Ground-state bootstrap of a loop of three Josephson junctions

Superconducting islands 1 and 2 and the ground, 0, are joined by the junctions 1–0 (area 0.5), 1–2 (flux phase π/2) and 2–0 (area 2). A junction of the default area, 1, has capacitance C and Josephson energy 0.5, in units of e²/2C. H = 4nᵀc⁻¹n + V, where c is the capacitance matrix in units of C, nⱼ = −i ∂/∂φⱼ counts Cooper pairs, with no cut-off, and
  V = −0.25 cos φ₁ − cos φ₂ + 0.5 sin(φ₁ − φ₂).
Bound the ground energy E₀ on both sides.

Bounds, including derived ones, are rounded outwards (lower ones down, upper ones up). Gaps and growth factors come from the printed numbers, and keep two significant digits.

Here c = [1.5, −1; −1, 3], so the charging energy is (24n₁² + 16n₁n₂ + 12n₂²)/7. For an angle θ, write i[H, θ] = 2κm with [θ, m] = i, and V′ = i[m, V]. The stationarity of m sin tθ is the recursion 2κt⟨m cos tθ m⟩ = ⟨V′ sin tθ⟩ − ½κt³⟨cos tθ⟩. For instance, at t = 1:
  θ = φ₁: κ = 24/7, m = (3n₁ + n₂)/3, V′ = (3 sin φ₁ + 4 sin φ₂ + 4 cos(φ₁ − φ₂))/12
    ⟨m cos θ m⟩ = (21 − 288⟨cos φ₁⟩ + 28⟨sin φ₂⟩ − 21⟨cos 2φ₁⟩ − 28⟨cos(φ₁ + φ₂)⟩ + 28⟨cos(φ₁ − φ₂)⟩ + 28⟨sin(2φ₁ − φ₂)⟩)/1152
  θ = φ₁ − φ₂: κ = 20/7, m = 0.8n₁ − 0.2n₂, V′ = 0.2 sin φ₁ − 0.2 sin φ₂ + 0.5 cos(φ₁ − φ₂)
    ⟨m cos θ m⟩ = (14⟨cos φ₁⟩ + 14⟨cos φ₂⟩ − 200⟨cos(φ₁ − φ₂)⟩ − 14⟨cos(2φ₁ − φ₂)⟩ − 14⟨cos(φ₁ − 2φ₂)⟩ + 35⟨sin(2φ₁ − 2φ₂)⟩)/800
  θ = φ₂: κ = 12/7, m = (2n₁ + 3n₂)/3, V′ = (sin φ₁ + 6 sin φ₂ − cos(φ₁ − φ₂))/6
    ⟨m cos θ m⟩ = (42 − 7⟨sin φ₁⟩ − 72⟨cos φ₂⟩ − 7⟨cos(φ₁ + φ₂)⟩ + 7⟨cos(φ₁ − φ₂)⟩ − 42⟨cos 2φ₂⟩ + 7⟨sin(φ₁ − 2φ₂)⟩)/288

For a real periodic F, H is the local energy ε = (H exp F)/exp F plus a positive form in the operators ∂ⱼ − ∂ⱼF. Take
  F = 0.07 cos φ₁ + 0.37 cos φ₂ − 0.16 sin(φ₁ − φ₂)
  ∂₁F = −0.07 sin φ₁ − 0.16 cos(φ₁ − φ₂)
  ∂₂F = −0.37 sin φ₂ + 0.16 cos(φ₁ − φ₂)
  ε = (−5681 − 350 cos φ₁ + 1184 sin φ₁ − 12800 cos φ₂ − 896 sin φ₂ + 294 cos 2φ₁ + 1036 cos(φ₁ + φ₂) − 1036 cos(φ₁ − φ₂) + 1500 sin(φ₁ − φ₂) + 4107 cos 2φ₂ − 896 sin(2φ₁ − φ₂) − 1184 sin(φ₁ − 2φ₂) − 1280 cos(2φ₁ − 2φ₂))/35000
A sum of squares proves ε ≥ −0.52, so E₀ ≥ −0.52.

At level L, an operator O combines products of up to L of V's exponentials, and of up to L − 1 with one nⱼ. Every state has ⟨O†O⟩ ≥ 0, and the ground state is stationary and has ⟨O†[H, O]⟩ ≥ 0 too. The least and greatest ⟨H⟩ that they allow bound E₀, by exactly checked semidefinite duals. The gap is from the lower bound to the best trial energy, relative to the energy gained from V, −E₀ ≈ 0.311.

L | operators | lower, from ⟨O†O⟩ alone | lower | upper | gap | seconds
1 | 9 | −0.458 | −0.364 | none | 0.17 | 0.06
2 | 33 | −0.3194 | −0.311492 | 0.480 | 2.6×10⁻⁴ | 1

Trial states give E₀ ≤ −0.275 (a product state) and E₀ ≤ −0.311410 (all |nⱼ| ≤ 15). The bootstrap's upper bound can't pass about 0.23, the ground energy with n shifted by (0.5, 0), whose commutators are the same. With constraints left out at level 2:

restriction | lower | distance from the best trial energy grows by
no exponential multiplies an nⱼ | −0.3191 | ×94
⟨O†[H, O]⟩ ≥ 0 only at level 1, stationarity kept | −0.3183 | ×84
no product of two exponentials | −0.324 | ×150
no new operator uses φ₁ | −0.31231 | ×11
no new operator uses φ₂ | −0.337 | ×310

The constraints bound other means too. The last two columns are uncertified.

mean of | certified at level 2, with ⟨H⟩ ≤ the trial energy | an optimum of ⟨O†O⟩ ≥ 0 at level 1 | product state
cos φ₁ | [0.07632, 0.07731] | 0.12 | 0.075
sin(φ₁ − φ₂) | [−0.1745, −0.1714] | −0.29 | −0.034
cos φ₂ | [0.4631, 0.4705] | 0.56 | 0.47
n₁² | [0.01790, 0.01849] | 0.028 | 0.0052
n₁n₂ | [−0.01494, −0.01441] | −0.022 | 0 within 10⁻⁴
cos(φ₁ − φ₂) | [0.0450, 0.0465] | 0.10 | 0.034
n₂² | [0.1334, 0.1377] | 0.13 | 0.13

With a flux phase of 0 on junction 1–2 instead, level 2 and a trial state put E₀ in [−0.33402, −0.33391], lower by at least 0.0224. With a flux phase of π on junction 1–2 instead, level 2 and a trial state put E₀ in [−0.28833, −0.28826], higher by at least 0.0230. Second-order perturbation theory gives −0.3445, which is provably too low.